A ground-state bootstrap for a spin-½ chain with XYY and Z terms

Each site n ∈ ℤ has a spin ½, with Pauli matrices Xₙ, Yₙ, Zₙ, and

H = Σₙ [−XₙYₙ₊₁Yₙ₊₂ + Zₙ].

Without a trial state, bound ⟨XₙYₙ₊₁Yₙ₊₂⟩ and the energy per site, e, in every translation-invariant ground state.

Bounds are rounded outwards (lower ones down, upper ones up). Widths and percentages come from the printed bounds.

A ground state is stationary and no local operator A can lower its energy, so ⟨[H, A]⟩ = 0 and ⟨A†[H, A]⟩ ≥ 0. Here

[H, Xₙ] = 2i(Yₙ + Xₙ₋₂Yₙ₋₁Zₙ + Xₙ₋₁ZₙYₙ₊₁),
[H, Yₙ] = 2i(−Xₙ − ZₙYₙ₊₁Yₙ₊₂),
[H, Zₙ] = 2i(−Xₙ₋₂Yₙ₋₁Xₙ − Xₙ₋₁XₙYₙ₊₁ + YₙYₙ₊₁Yₙ₊₂).

A semidefinite program over locally translation-invariant density matrices on four spins gives only ⟨XₙYₙ₊₁Yₙ₊₂⟩ ≥ −0.708. Each line adds one equation, or the real part of one inequality, rescaled and with its strings translated to the origin. It was picked for its gain and brevity, from up to 12 violated ones tried at that step. Its value at the previous optimum and the program's new bound follow. Any last steps that gained almost nothing are left out.
- A = X₁ − iY₁: ⟨2Z₁ − 3X₁Y₂Y₃⟩ ≤ −2 (was 2.12), and now ⟨XₙYₙ₊₁Yₙ₊₂⟩ ≥ −0.001.
- A = Y₁X₂X₃: ⟨X₁X₂X₃ − Y₁X₂Y₃ − Y₁Y₂X₃ − Z₁Z₂Z₃ − X₁Z₃X₄ − Y₁Z₃Y₄⟩ = 0 (was 1.00), and now ⟨XₙYₙ₊₁Yₙ₊₂⟩ ≥ 0.086.
- A = 2X₁ − iY₁ + iY₁Z₂: ⟨2Z₁ − 2Z₁Z₂ − 4X₁X₂X₃ − 11X₁Y₂Y₃⟩ ≤ −4 (was −3.69), and now ⟨XₙYₙ₊₁Yₙ₊₂⟩ ≥ 0.097.
- A = Y₁Z₃X₄: ⟨X₁Z₃X₄ − Y₁Z₃Y₄⟩ = 0 (was 0.22), and now ⟨XₙYₙ₊₁Yₙ₊₂⟩ ≥ 0.100.

Starting afresh from ⟨XₙYₙ₊₁Yₙ₊₂⟩ ≤ 0.708:
- A = X₁X₂ − 2iY₁X₂ − Y₁Y₂: ⟨8Z₁ + 4Z₁Z₂ − 4X₁Y₂Y₃ − Y₁X₂Y₃⟩ ≤ −4 (was −2.83), and now ⟨XₙYₙ₊₁Yₙ₊₂⟩ ≤ 0.699.

Starting afresh from e ≤ 1.167:
- A = 2X₁X₂ − iX₁Y₂ − 2iY₁X₂: ⟨26Z₁ + 12Z₁Z₂ + 4X₁X₂X₃ − 15X₁Y₂Y₃ − 4X₁Y₂Y₃Z₄⟩ ≤ −12 (was 39.30), and now e ≤ 0.086.
- A = 2X₂ − 2iY₂ − Z₁X₂: ⟨5Z₁ − 4Z₁Z₂ − 13X₁Y₂Y₃⟩ ≤ −8 (was 4.91), and now e ≤ −0.612.
- A = X₁X₂ − 2iY₁X₂ − Y₁Y₂: ⟨8Z₁ + 4Z₁Z₂ − 4X₁Y₂Y₃ − Y₁X₂Y₃⟩ ≤ −4 (was −1.88), and now e ≤ −0.716.

The state may be averaged over complex conjugation and over the Pauli strings that commute with H, which settles many equations. With the remaining ones that fit the window (for single strings A within it), and the inequalities of all A on k adjacent spins, the bounds are as follows. Widths are those of e, relative to the estimate |e| ≈ 1.14867 from the trial state below.

spins | k | equations | ⟨XₙYₙ₊₁Yₙ₊₂⟩ | e | width / |e| | time
3 | 1 | 0 | −0.001 to 1 | −1.415 to −0.632 | 68% | 0.06 s
4 | 2 | 2 | 0.151 to 0.673 | −1.165 to −0.825 | 30% | 0.09 s
5 | 3 | 11 | 0.243 to 0.316 | −1.1548 to −1.066 | 7.7% | 0.3 s
6 | 4 | 33 | 0.258 to 0.289 | −1.1548 to −1.1454 | 0.82% | 5 s

A matrix-product state of bond dimension 32 has ⟨XₙYₙ₊₁Yₙ₊₂⟩ = 0.2689 and proves e ≤ −1.14867. On six spins:

conditions | ⟨XₙYₙ₊₁Yₙ₊₂⟩
equations only | −0.514 to 0.514
equations, k = 1 | 0.141 to 0.461
equations, k = 2 | 0.191 to 0.398
equations, k = 3 | 0.247 to 0.308
equations, k = 4 | 0.258 to 0.289
e ≤ −1.14867 only | 0.236 to 0.339
equations, k = 4, e ≤ −1.14867 | 0.267 to 0.289

The interval from commutators, of width 0.031, is 3.3 times narrower than the one from the trial energy, of width 0.103. On six spins positivity alone gives e ≥ −1.1548, and commutators add nothing to these digits. Without a trial state, the best bounds are 0.258 ≤ ⟨XₙYₙ₊₁Yₙ₊₂⟩ ≤ 0.289 and −1.1548 ≤ e ≤ −1.1454. They come from the first table's row for six spins. The programs' certificates are not printed.